Testing a 2-RDM bound against second-order perturbation theory: 8 electrons in 6 orbitals of the singlet [CH]SC#N with its S–C3 bond stretched to 2.80 Å

The singlet C₂HNS (SMILES [CH]SC#N, with its heavy atoms numbered from the left), with its S–C3 bond stretched from 1.72 to 2.80 Å. Bond lengths in Å: C1–S 1.64; C3–N 1.14. We keep 8 electrons in 6 localized RHF/cc-pVDZ orbitals, and freeze the other 28. Filled in the mean field: 1 = sp(C1), 2 = sp(N), 3 = σ(S–C3), 4 = π(C3–N). Empty: 5 = σ*(C1–S–C3), 6 = π*(C3–N).

H = Σ h_pq E_pq + ½ Σ (pq|rs)(E_pq E_rs − δ_qr E_ps), where E_pq = a_p†a_q + b_p†b_q, and a and b annihilate up and down electrons. Our bounds are for this finite model, defined by these rounded integrals, with h_pq = h_qp, (pq|rs) = (qp|rs) = (rs|pq) and all others zero. Repulsion integrals under 5 were replaced by their mean field. All energies are in millihartree.
h11 = −2077, h22 = −2937, h33 = −2512, h44 = −2816, h55 = −1980, h66 = −2492, h13 = 43, h14 = −1, h15 = 9, h16 = 5, h23 = 69, h25 = −88, h34 = −10, h35 = −320, h36 = −18, h45 = 16, h46 = 128, h56 = −5
(11|11) = 557, (11|22) = 118, (11|33) = 211, (11|44) = 142, (11|55) = 317, (11|66) = 150, (22|22) = 752, (22|33) = 229, (22|44) = 482, (22|55) = 173, (22|66) = 490, (33|33) = 492, (33|44) = 339, (33|55) = 345, (33|66) = 388, (44|44) = 532, (44|55) = 225, (44|66) = 526, (55|55) = 378, (55|66) = 250, (66|66) = 556
(13|13) = 10, (15|15) = 66, (24|24) = 40, (25|25) = 10, (26|26) = 55, (34|34) = 21, (35|35) = 105, (36|36) = 42, (45|45) = 6, (46|46) = 149, (56|56) = 13
(11|12) = −5, (11|13) = −9, (11|15) = 112, (11|16) = −5, (11|23) = 7, (11|25) = −18, (11|34) = 5, (11|35) = −46, (11|36) = 9, (11|46) = 20, (22|12) = −7, (22|13) = −13, (22|15) = −14, (22|23) = −16, (22|25) = 67, (22|35) = 53, (22|45) = −5, (22|46) = −167, (33|13) = −20, (33|15) = −39, (33|23) = −6, (33|25) = −8, (33|35) = 108, (33|46) = 97, (44|13) = −23, (44|15) = −21, (44|23) = −18, (44|25) = 29, (44|35) = 97, (44|45) = −5, (44|46) = −43, (55|13) = 8, (55|15) = −17, (55|23) = 6, (55|25) = −20, (55|35) = −17, (55|46) = 47, (66|13) = −27, (66|15) = −26, (66|23) = −19, (66|25) = 29, (66|35) = 119, (66|45) = −5, (66|46) = −18
(12|15) = −5, (13|15) = −13, (13|35) = −27, (13|46) = −8, (15|46) = −7, (16|36) = −6, (23|35) = −11, (24|26) = −44, (25|35) = 10, (25|46) = −22, (26|34) = −5, (26|36) = −13, (34|36) = 29, (34|45) = 10, (34|56) = 15, (35|46) = 39, (36|45) = 13, (36|56) = 22, (45|56) = 7

To see why a bound on the energy E of the lowest singlet is loose, we weaken the correlation. Let F = Σ ε_p n_p, where ε is the diagonal of the Fock matrix, and replace H by F + λ(H − F). Does the bound get the energy right to second order in λ, and which conditions make it do so? The variational 2-RDM (two-electron reduced density matrix) lower bound, or bootstrap, is a semidefinite program. Its unknowns are the one- and two-body moments (expectation values), and it minimizes ⟨H⟩ under conditions that the true state meets. The moments that it finds, the minimizer, need not be those of any state. They can be taken real, and averaged over spin rotations. We start with the sum rules ⟨N⟩ = 8, ⟨E_pq N⟩ = 8⟨E_pq⟩ and ⟨S²⟩ = 0, and with ⟨O†O⟩ ≥ 0 for every O that removes two electrons (the P condition), adds two (Q) or moves one (G). At each step we try further conditions, shortlist them by their results, and from that list keep the cheapest that gains at least half as much as the best, as λ → 0 when we aim at weak coupling and otherwise at λ = 1.

For orbital 1, say, α1 = a1†a1, β1 = b1†b1, α1′ = 1 − α1, n1 = E11, m1 = 2 − n1, S1 is its spin, and z1, s1 and d1 project on zero, single and double occupation. A configuration lists the number of electrons in each orbital. The upper bound comes from a trial state, here the lowest singlet eigenvector, at −12472.164. Its main configurations, with their weights rounded down, are 222200 89.7%, 220220 3.8%, 222002 2.3%, 221210 1.3%, 221111 0.95%, 022220 0.41%. Numbers are computed in floating point unless they are called proved. Proved bounds are rounded outwards. Unproved energies and gains can be off by 1 in their last digit, as we round them so that they add up. Working uses the printed numbers, an expectation value given without working uses the unrounded moments, and a 0 may be a small number rounded.

The ε_p = h_pp + Σ_i [2(pp|ii) − (pi|pi)], summed over filled i, are −588, −567, −493, −419, −47 and 370. The mean-field determinant has ⟨H⟩ = −12409.
Second-order perturbation theory lowers the energy by λ² times the sum over excitations of a squared matrix element divided by the rise in F. That is 149²/1578 ≈ 14.07 for 44→66, 105²/892 ≈ 12.36 for 33→55, 66²/1082 ≈ 4.03 for 11→55, 4(39² − 39·13 + 13²)/1235 ≈ 3.83 for 34→56, 55²/1874 ≈ 1.61 for 22→66, 4·22²/1309 ≈ 1.48 for 24→56, 42²/1726 ≈ 1.02 for 33→66, 2·10²/966 ≈ 0.21 for 23→55 and 0.53 for the rest, which add up to 39.14.

At λ = 1, ½ and ¼, the lowest singlet's energy less the determinant's, divided by λ², is −63.164, −47.096 and −42.570. The gaps that P, Q and G leave, divided by λ², are 5.440, 2.409 and 1.857. Their limit as λ → 0 comes from another semidefinite program, for the first- and second-order changes in the moments, and is 1.573. It isn't zero, so P, Q and G get even the second-order energy wrong.

Step 1. We aim at weak coupling, and look at λ = ¼, with the lowest eigenvector there as the trial state. We show a few of the moments, rounded, in units of 10⁻⁵. We mostly pick ones that differ a lot from the trial state's, or that a test below depends on.
moment | meaning | trial state | minimizer
d6 | π*(C3–N) doubly occupied | 80 | 90
m3n6 | holes in σ(S–C3) times electrons in π*(C3–N) | 41 | 85
n5n6 | electrons in σ*(C1–S–C3) times electrons in π*(C3–N) | 31 | 94
S3·S6 | spin correlation of σ(S–C3) and π*(C3–N) | 5 | 8
S4·S6 | spin correlation of π(C3–N) and π*(C3–N) | −20 | −17
E64² | a pair from π(C3–N) to π*(C3–N) | −5260 | −5394
E63E54 | electrons from σ(S–C3) to π*(C3–N) and from π(C3–N) to σ*(C1–S–C3) | 336 | −250
Against the trial state, the minimizer changes the terms of H that move no electrons by +0.121. Among the others, it saves most on moving two electrons from σ(S–C3) and π(C3–N) to σ*(C1–S–C3) and π*(C3–N) (−0.062), then a pair from π(C3–N) to π*(C3–N) (−0.050), then a pair from σ(S–C3) to π*(C3–N) (−0.050).
With K = n5 + n6 electrons excited, ⟨K(K − 1)⟩/⟨K⟩ would be 1 for double excitations alone. It is 1.00 in the trial state and 1.27 in the minimizer, whose excitations come in larger bunches.

To leading order, a double excitation's probability is the square of its amplitude, the moment that moves two electrons from given filled to given empty spin orbitals. So the sum of those squares, divided by half the number of excited electrons, should be at most 1 to that order. It is 0.995 in the trial state and 1.035 in the minimizer, which gets more amplitude than it pays for in excited electrons.

To find the numbered tests, we scan thousands of simple inequalities at the minimizer, and pick a few that it breaks, favouring short ones with a large estimated gain.

(1) An odd number of electrons in π(C3–N) leaves a net spin. With Y = m4 − 1 and T = S4 + 2 S6, Y + 2Tz is odd, so its square is at least 1, and averaging over rotations gives 3Y² + 4T² ≥ 3.
⟨Y²⟩ = ⟨1 − m4 + 2 z4⟩ = 100000 − 182 + 2(74) = 99966
⟨T²⟩ = ⟨¾ s4 + 3 s6 + 4 S4·S6⟩ = ¾(34) + 3(17) + 4(−17) = 8.5
⟨3Y² + 4T² − 3⟩ = 3(99966) + 4(8.5) − 300000 = −68, which is impossible. The trial state gives 56. Mixing in 68/124 ≈ 55% of the trial state would repair it, so alone it can close at most that much of the gap.

(2) W = S4·S6 − S3·S6 vanishes unless π*(C3–N) has an unpaired electron. If only orbital 4 has one too, W ≥ −¾, and if only 3 has, W ≥ −¼. If both have, W is 0 in the quartet and ±½√3 in the doublets. So, rounding down, W ≥ −⅞ s6.
⟨⅞ s6 + S4·S6 − S3·S6⟩ = ⅞(17) + (−17) − 8 ≈ −10.1, which is impossible. The trial state gives 2.1. So alone it can close at most 10.1/12.2 ≈ 83% of the gap.

Erdahl's T1 condition is ⟨O†O + OO†⟩ ≥ 0 for any sum O of products of three annihilators. The three-body terms cancel. T2 is like T1, but for products of a creator followed by two annihilators. T2′ extends T2 by letting each of its two squares add its own single annihilators, on any of the same orbitals, to O. Three sets in braces give the orbitals for each of O's three factors. Doublet or quartet limits O to that spin. We can ask that a few orbitals have a positive reduced density matrix, with only the electron numbers and spins that the other orbitals can complete. Its higher moments are new unknowns, shared with any other condition on those orbitals.
A condition's cost is its number of Lagrange multipliers: one for an equation or inequality, and r(r + 1)/2 for each spin block with r rows, which makes 2034 for P, Q and G.
Several candidates are chosen in advance, with each factor on all the filled or all the empty orbitals. They include two blocks of T2′ that we already expect, together, to get the second order right. To search for good orbitals for another condition, we estimate the gains of many choices at the λ that we look at, solve with up to three of the most promising, and list the best at that λ. Other candidates may just take the orbitals of a numbered test. In all we solve with 18 conditions, and list 12.
condition | cost | gap/λ² at 1 | at ½ | at ¼ | as λ → 0
(1) alone | 1 | 5.440 | 2.401 | 1.788 | 1.403
(2) alone | 1 | 5.261 | 2.221 | 1.599 | 1.251
T2 on {1,2,3,4}†{5,6}{5,6} | 146 | 5.440 | 2.409 | 1.857 | 1.573
quartet T1 | 210 | 5.440 | 2.409 | 1.857 | 1.573
T2′ on {1,2,3,4}†{5,6}{5,6} | 416 | 5.298 | 1.863 | 1.148 | 0.827
T1 on {3,4}{2,3,6}{2,4,5,6} | 480 | 3.674 | 1.666 | 1.301 | 1.212
density matrix of {3,4,5,6} | 507 | 1.497 | 0.371 | 0.164 | 0.160
T2 on {5,6}†{1,2,3,4}{5,6} | 664 | 3.369 | 1.405 | 0.943 | 0.714
T2′ on {3,5,6}†{3,4,6}{3,4,6} | 675 | 3.006 | 1.295 | 0.866 | 0.671
T2′ on {5,6}†{1,2,3,4}{1,2,3,4} | 1068 | 4.388 | 1.342 | 0.585 | 0.156
T2′ on {1,2,3,4}†{5,6}{5,6} plus T2′ on {5,6}†{1,2,3,4}{1,2,3,4} | 1484 | 4.342 | 1.142 | 0.441 | 0.000
T2 on {1,2,3,4}†{1,2,3,4}{5,6} | 2608 | 3.211 | 1.367 | 0.834 | 0.561
The cheapest that gets the second order right, to these digits, is T2′ on {1,2,3,4}†{5,6}{5,6} plus T2′ on {5,6}†{1,2,3,4}{1,2,3,4}. We keep the density matrix of {3,4,5,6}.

Step 2. We aim at weak coupling, and look at λ = ¼, with the lowest eigenvector there as the trial state. The unit is now 10⁻⁶.
moment | meaning | trial state | minimizer
z2 | sp(N) empty | 65 | 82
m2n5 | holes in sp(N) times electrons in σ*(C1–S–C3) | 148 | 264
n5n6 | electrons in σ*(C1–S–C3) times electrons in π*(C3–N) | 314 | 440
S1·S2 | spin correlation of sp(C1) and sp(N) | 0 | 9
E52² | a pair from sp(N) to σ*(C1–S–C3) | −4368 | −8390

The ratio of squared amplitudes to excited pairs is now 0.997.

(3) The spin of sp(N) can couple to sp(C1) only while that holds one electron, and S1·S2 is −¾ in a singlet and ¼ in a triplet. So S1·S2 ≤ ¼ s1.
⟨¼ s1 − S1·S2⟩ = ¼(12) − 9 = −6, which is impossible. The trial state gives 2.7.

(4) This tests the amplitude for moving an electron from sp(N) to σ(S–C3) with the T2 operators u = b2†a2a5, v = b2†a3a5 and w = b3†a2a5, writing (u,v) for ⟨u†v + vu†⟩.
(u,u) = ⟨α2β2′α5 + α2′β2α5′⟩ = ⟨½ m2 − z2 + ⅔ S2·S5⟩ = ½(247) − 82 + ⅔(−59) ≈ 2.2
(v,v) = ⟨β2′α3α5 + β2α3′α5′⟩ = ⟨½ m3 − ¼ m2m3 + ¼ m2n5 − ¼ m3n5 + ⅓ S2·S3 + ⅓ S2·S5 + ⅓ S3·S5⟩ = ½(2401) − ¼(47) + ¼(264) − ¼(4397) + ⅓(−17) + ⅓(−59) + ⅓(−137) = 84.5
(w,w) = ⟨α2β3′α5 + α2′β3α5′⟩ = ⟨½ m2 − ¼ m2m3 − ¼ m2n5 + ¼ m3n5 + ⅓ S2·S3 + ⅓ S2·S5 + ⅓ S3·S5⟩ = ½(247) − ¼(47) − ¼(264) + ¼(4397) + ⅓(−17) + ⅓(−59) + ⅓(−137) = 1074
(u,v) = ⟨−a3†a2 + a3†a2β2′ + a3†a2α5⟩ = ⟨−½ E32 + ½ E32m2 + ⅙ E32n5 − ⅙ E52E35⟩ = −½(−41) + ½(5) + ⅙(−344) − ⅙(0) ≈ −34
(u,w) = ⟨b3†b2α2′ − b3†b2α5⟩ = ⟨½ E32m2 − ⅓ E32n5 − ⅙ E52E35⟩ = ½(5) − ⅓(−344) − ⅙(0) ≈ 117
(v,w) = ⟨−a3†b3†b2a2⟩ = ⟨−½ E32²⟩ = −½(371) = −185.5
For O = 11u + 2v − w, (O,O) = 121(2.2) + 4(84.5) + 1074 + 44(−34) − 22(117) − 4(−185.5) ≈ −1650, which is impossible. The trial state gives 73.

Braces limit O to some orbitals.
We solve with 13 conditions, and list 10.
condition | cost | gap/λ² at 1 | at ½ | at ¼ | as λ → 0
density matrix of {1,2} | 15 | 1.495 | 0.361 | 0.144 | 0.125
density matrix of {2,3,5} | 91 | 1.286 | 0.180 | 0.072 | 0.052
T1 on {1,2,3,4}{5,6}{5,6} | 146 | 1.497 | 0.371 | 0.164 | 0.160
quartet T1 | 210 | 1.497 | 0.371 | 0.164 | 0.160
T1 on {1,2,3,4}{1,2,3,4}{5,6} | 606 | 1.492 | 0.371 | 0.164 | 0.160
T2′ on {1,2,3,5}†{2}{1,3,5} | 606 | 1.380 | 0.302 | 0.115 | 0.096
T2 on {5,6}†{1,2,3,4}{5,6} | 664 | 1.497 | 0.371 | 0.164 | 0.159
T1 on {2,3,4,5,6} | 875 | 1.400 | 0.318 | 0.128 | 0.107
T1 on {4,6}{2,3,4,5}{1,2,3,5,6} | 1264 | 1.281 | 0.266 | 0.094 | 0.080
T2′ on {1,2,3,4}†{5,6}{5,6} plus T2′ on {5,6}†{1,2,3,4}{1,2,3,4} | 1484 | 1.497 | 0.313 | 0.081 | 0.000
The cheapest that gets the second order right, to these digits, is T2′ on {1,2,3,4}†{5,6}{5,6} plus T2′ on {5,6}†{1,2,3,4}{1,2,3,4}. We keep the density matrix of {2,3,5}.

Step 3. We aim at full strength, and look at λ = 1. The unit is now 10⁻⁴.
moment | meaning | trial state | minimizer
n6 | electrons in π*(C3–N) | 699 | 744
n5n6 | electrons in σ*(C1–S–C3) times electrons in π*(C3–N) | 217 | 306
S5·S6 | spin correlation of σ*(C1–S–C3) and π*(C3–N) | −71 | −86
E64 | an electron from π(C3–N) to π*(C3–N) | 366 | 357
E53E64 | electrons from σ(S–C3) to σ*(C1–S–C3) and from π(C3–N) to π*(C3–N) | −1129 | −1230
Against the trial state, the minimizer changes the terms of H that move no electrons by +2.66. Among the others, it saves most on moving two electrons from σ(S–C3) and π(C3–N) to σ*(C1–S–C3) and π*(C3–N) (−0.76), then an electron from π(C3–N) to π*(C3–N) (−0.56), then a pair from π(C3–N) to π*(C3–N) (−0.48).

We solve with 9 conditions, and list 6.
condition | cost | gap/λ² at 1 | at ½ | at ¼ | as λ → 0
T1 on {1,2,3,4}{5,6}{5,6} | 146 | 1.286 | 0.180 | 0.072 | 0.052
density matrix of {2,3,4,6} | 507 | 0.711 | 0.145 | 0.050 | 0.016
T2′ on {5,6}†{1,2,3,4}{1,2,3,4} | 1068 | 1.286 | 0.177 | 0.067 | 0.012
quartet T2 on {1,2,3,4,5,6}†{2,4,5,6}{3,4,5,6} | 1830 | 0.876 | 0.110 | 0.032 | 0.006
T2 on {2,3,5,6}†{2,4,6}{2,3,4,6} | 2130 | 1.211 | 0.180 | 0.072 | 0.052
T2 on {1,2,3,4}†{1,2,3,4}{5,6} | 2608 | 1.262 | 0.172 | 0.057 | 0.020
The tightest as λ → 0 is quartet T2 on {1,2,3,4,5,6}†{2,4,5,6}{3,4,5,6}, but at λ = 1 it is the density matrix of {2,3,4,6}. We keep the density matrix of {2,3,4,6}.

Step 4. We aim at full strength, and look at λ = 1.
moment | meaning | trial state | minimizer
n6 | electrons in π*(C3–N) | 699 | 722
m1n6 | holes in sp(C1) times electrons in π*(C3–N) | 10 | 28
n5n6 | electrons in σ*(C1–S–C3) times electrons in π*(C3–N) | 217 | 250
E64² | a pair from π(C3–N) to π*(C3–N) | −3120 | −3148
E53E64 | electrons from σ(S–C3) to σ*(C1–S–C3) and from π(C3–N) to π*(C3–N) | −1129 | −1197
Against the trial state, the minimizer changes the terms of H that move no electrons by +1.62. Among the others, it saves most on moving two electrons from σ(S–C3) and π(C3–N) to σ*(C1–S–C3) and π*(C3–N) (−0.45), then a pair from π(C3–N) to π*(C3–N) (−0.42), then two electrons from sp(N) and π(C3–N) to σ*(C1–S–C3) and π*(C3–N) (−0.33).

We solve with 10 conditions, and list 6.
condition | cost | gap/λ² at 1 | at ½ | at ¼ | as λ → 0
T1 on {1,2,3,4}{5,6}{5,6} | 146 | 0.711 | 0.145 | 0.050 | 0.016
T2′ on {1,2,3,4}†{5,6}{5,6} | 416 | 0.707 | 0.136 | 0.040 | 0.000
density matrix of {1,2,3,5} | 507 | 0.503 | 0.084 | 0.018 | 0.000
quartet T2 on {2,3,4,5,6} | 1275 | 0.642 | 0.128 | 0.040 | 0.007
quartet T2 on {2,3,4,5,6}†{2,3,4,5}{1,3,4,5,6} | 2485 | 0.473 | 0.089 | 0.023 | 0.001
T2 on {1,2,3,4}†{1,2,3,4}{5,6} | 2608 | 0.699 | 0.139 | 0.045 | 0.007
The cheapest that gets the second order right, to these digits, is T2′ on {1,2,3,4}†{5,6}{5,6}. We keep the density matrix of {1,2,3,5}.

At λ = 1 the gap is now 0.503, and the error in the second-order energy has gone from 1.573 to 0.000. Leaving out each addition in turn would lose 1.057, 0.000, 0.367 and 0.208 at λ = 1. For comparison, P, Q and G would leave 1.603 with all of T1 at a cost of 2695, or 0.143 with all of T2′ at a cost of 30201.

For the conditions that we kept, the Lagrange multipliers write H as a constant plus terms with nonnegative expectation values (a sum-of-squares certificate, too long to print). Rounding them and the trial state, checking in exact arithmetic and rounding the result outwards proves −12472.667 ≤ E ≤ −12472.164.
Evaluating the certificate in the trial state shows where the remaining gap is, rounded so as to add up: 0.016 in P, 0.037 in Q, 0.318 in G, 0.042 in the density matrix of {3,4,5,6}, 0.001 in the density matrix of {2,3,5}, 0.061 in the density matrix of {2,3,4,6} and 0.028 in the density matrix of {1,2,3,5}.